A one-dimensional cluster A₂BC with contact forces

The real line holds two bosons A of mass 2, one particle B of mass 3 and one particle C of mass 2. H = Σpᵢ²/2mᵢ + Σgᵢⱼδ(xᵢ − xⱼ) over six pairs (ħ = 1), where g(AA) = 2, g(AB) = −4, g(AC) = −4 and g(BC) = −1. Is A₂BC stable, and where is the bottom E of its spectrum?

Decimal bounds, including those on the margin of stability, are rounded outwards (lower ones down, upper ones up). Percentages come from the printed bounds.

A pair of reduced mass μ has the cusp exp(−κ|x|), with κ = −μg: κ(AA) = −2 × 1 = −2, κ(AB) = 4 × 6/5 = 24/5, κ(AC) = 4 × 1 = 4 and κ(BC) = 1 × 6/5 = 6/5. So AB is bound at −½ × 24/5 × 4 = −48/5, AC is bound at −½ × 4 × 4 = −8 and BC is bound at −½ × 6/5 × 1 = −3/5.

Hall–Post: the internal kinetic energy is the sum of the pairs' relative ones with weights (mᵢ + mⱼ)/9, and each weight divides that pair's energy. Dropping the AA repulsion leaves E ≥ −2 × (48/5)/(5/9) − 2 × 8/(4/9) − (3/5)/(5/9) = −1791/25 = −71.6400.

Barta: E is at least the least Hψ/ψ of any positive ψ. The product ψ of the six cusps cancels every δ, and decays in each gap at the rate a = Σκ of the pairs spanning it. With vᵢ = −∂ᵢ ln ψ/mᵢ, the six orderings up to reflection have
ordering | a | v | Hψ/ψ = −Σ½mv² | probability
AABC | 34/5, 88/5, 46/5 | −17/5, −27/5, 14/5, 23/5 | −289/25 − 729/25 − 294/25 − 529/25 = −1841/25 | 0.0972
AACB | 34/5, 88/5, 54/5 | −17/5, −27/5, 17/5, 18/5 | −289/25 − 729/25 − 289/25 − 486/25 = −1793/25 | 0.0828
ABAC | 34/5, 8, 46/5 | −17/5, −2/5, −3/5, 23/5 | −289/25 − 6/25 − 9/25 − 529/25 = −833/25 | 0.2139
ABCA | 34/5, 8, 34/5 | −17/5, −2/5, 3/5, 17/5 | −289/25 − 6/25 − 9/25 − 289/25 = −593/25 | 0.2893
ACAB | 34/5, 8, 54/5 | −17/5, −3/5, −7/5, 18/5 | −289/25 − 9/25 − 49/25 − 486/25 = −833/25 | 0.1822
BAAC | 54/5, 8, 46/5 | −18/5, 7/5, −3/5, 23/5 | −486/25 − 49/25 − 9/25 − 529/25 = −1073/25 | 0.1346
The least value, in AABC, proves E ≥ −1841/25 = −73.6400. The probabilities go as 1/Πa, and averaging with their unrounded values gives E ≤ −766027/19675 ≤ −38.9340.

The v need not be a gradient. Squaring ∂ᵢ + mᵢvᵢ proves E ≥ −max Σ½mv² whenever the separation speeds of two neighbours, before and after their exchange, add up to at least −2g: −4 for AA, 8 for AB, 8 for AC and 2 for BC. The optimum rounds to this, with v reversed and negated in mirror images.
ordering | v | Σ½mv²
AABC | −2.26, −4.26, 2, 3.53 | 41.7161
AACB | −2.31, −4.31, 2.37, 2.84 | 41.6275
ABAC | −4.08, −0.98, 0.76, 4.79 | 41.6087
ABCA | −4.52, −0.42, 0.58, 4.55 | 41.7339
ACAB | −4.23, −1.41, −0.09, 3.81 | 41.66325
BAAC | −3.53, 1.37, −0.63, 4.55 | 41.66765
In ABCA, for instance, AB has 4.1 + 3.9 = 8 with BACA, BC has 1 + 1 = 2 with ACBA and CA has 3.97 + 4.03 = 8 with ABAC. Hence E ≥ −41.7339.

For an upper bound, let the rate in a gap depend freely on the two groups that it separates: a = 7.7 for A–ABC, 10.7 for B–A₂C, 9 for C–A₂B, 15.9 for A₂–BC and 9.4 for AB–AC.
ordering | probability, rounded to sum to 1 | v | Σ½mv² | contacts Σga
AABC | 0.1227 | −3.85, −4.1, 2.3, 4.5 | 59.82 | 15.4 − 63.6 − 9 = −57.2
AACB | 0.1032 | −3.85, −4.1, 2.6, 107/30 | 57.47 | 15.4 − 63.6 − 10.7 = −58.9
ABAC | 0.2075 | −3.85, −17/30, 0.2, 4.5 | 35.59 | −30.8 − 37.6 − 36 = −104.4
ABCA | 0.2426 | −3.85, −17/30, 0.85, 3.85 | 30.85 | −30.8 − 9.4 − 30.8 = −71
ACAB | 0.1746 | −3.85, −0.85, −0.65, 107/30 | 35.05 | −30.8 − 37.6 − 42.8 = −111.2
BAAC | 0.1494 | −107/30, 0.65, 0.2, 4.5 | 39.79 | −42.8 + 18.8 − 36 = −60
The unrounded entries give E ≤ −40.1594, and sums of 3, 8 and 24 such functions, with identical particles told apart and then symmetrized, give −40.2654, −40.6297 and −40.7053 (0.99 s).

Against E ≤ −40.7053, relative gaps are 76% for Hall–Post, 81% for Barta and 2.4% for the unrounded v, whose bound is −41.6715 (10 ms). Dropping the AA repulsion lowers that to −48.023. Uncertified, the optimum's multipliers (and the trial state) give probability 0.202 (0.222) to ABCA, 0.192 (0.208) to ABAC and 0.159 (0.176) to ACAB, the trial state's three likeliest orderings, while ⟨δ⟩ is 2.53 (2.95) for AA, 5.52 (5.45) for AB, 4.98 (4.90) for AC and 4.38 (4.48) for BC.

The same bound on the fragments gives thresholds of at least −21.9984 for A + ABC, −88/5 for AB + AC, at least −16.5645 for C + A₂B, at least −14.4148 for B + A₂C and −3/5 for A₂ + BC. So A₂BC is stable, by at least 18.7069, or about 46% of |E|.